Gap of an XYZ ferromagnet at its factorizing field on the Lieb lattice

Spins ½ sit on the Lieb lattice (each corner site has 4 neighbours; each edge site has 2 neighbours). H sums a term h over the bonds: P + Q, where P projects on 3|↑↑⟩ − 4|↓↓⟩ and Q on the singlet. Bound the least nonzero level Δ in the limit of large tori.

All bounds are rounded outwards (lower ones down, upper ones up). The percentage width comes from the printed bounds.

In Pauli matrices, h = 1/2 − (49/100)XX′ − (1/100)YY′ − (7/100)(Z + Z′). The two uniform products of |↑⟩ ± (√3/2)|↓⟩ have zero energy, and overlap by 1/7 per site. This H also governs the second moments of a random circuit of Haar gates on sites of dimension 7.

Upper bounds. Call one ground state's spin 0 and the orthogonal spin 1. Then h gives 01 the energy 49/50 and 11 the energy 1/25, with amplitude −1/50 for 01 ↔ 10 and −2√3/25 for 01 ↔ 11. Waves of a few flips become orthogonal to both ground states on large tori. One flip spread evenly over all sites costs 8/3 × 24/25 = 64/25. The normalized uniform waves of one flip on corner sites, one flip on edge sites and two on bonds have the matrix [[98/25,−√2/25,−4√3/25], [−√2/25,49/25,−2√6/25], [−4√3/25,−2√6/25,99/25]], whose lowest level gives Δ ≤ 1.938. The best one-flip Bloch wave found gives Δ ≤ 1.959. Bloch waves of all configurations within 1, 2 moves of one flip (7, 23 per cell, 0.02 s) give 1.938, 1.937, and 98.8% of the best one's weight is on single flips. Allowing up to 5 moves gains nothing in the first 4 digits.

Lower bounds come from H² ≥ γH. In H², products of disjoint bonds are ≥ 0, and adjacent ones obey {h,h′} ≥ −c(h + h′), with c set by the worse parity sector of three spins:
on ↑↑↑, ↓↓↑, ↓↑↓, ↑↓↓: h + h′ = [[36,−24,0,−24], [−24,57,−25,0], [0,−25,50,−25], [−24,0,−25,57]]/50, {h,h′} = [[648,−1032,1200,−1032], [−1032,1600,−1425,1201], [1200,−1425,1250,−1425], [−1032,1201,−1425,1600]]/2500, c = 7/50
Also h² = h. So each bond is left with γ = 1 − 4 × 0.14, and Δ ≥ 11/25.

Knabe's argument squares the star of bonds at each site, which counts each adjacent pair once and each h² twice. The star of 4 at corner sites has gap ≥ 0.96 (a root of 2500x³ − 14300x² + 24553x − 12606) and the star of 2 at edge sites has gap 43/50. Then each bond is left with γ = 0.96 + 0.86 − 1, and Δ ≥ 0.82.
The octagons of bonds have gap ≥ 1.482. Square each instead, with weight 1/2 so that no product is overcounted, correct the count of h², and pay c for the adjacent pairs left over. Then each bond is left with γ = 1 × 1.482 − 2 × 0.14, and Δ ≥ 1.202.

A semidefinite program instead splits H² − γH, sharing out its nearby products and each P and Q among clusters so that every cluster's operator is ≥ 0:
clusters added | shapes so far | unknown weights | Δ ≥ | seconds
three connected sites | 2 | 4 | 0.439 | 0.01
a site with its neighbours and all their mutual bonds | 3 | 7 | 0.820 | 0.02
loops of 8 sites | 4 | 15 | 1.71 | 0.4
all connected sets of 4 | 6 | 27 | 1.71 | 0.4
all connected sets of 5 | 11 | 69 | 1.882 | 0.6
Without the products of disjoint bonds, the last row would give 0.820.

So 1.882 ≤ Δ ≤ 1.937, a width of 2.8% of the upper bound.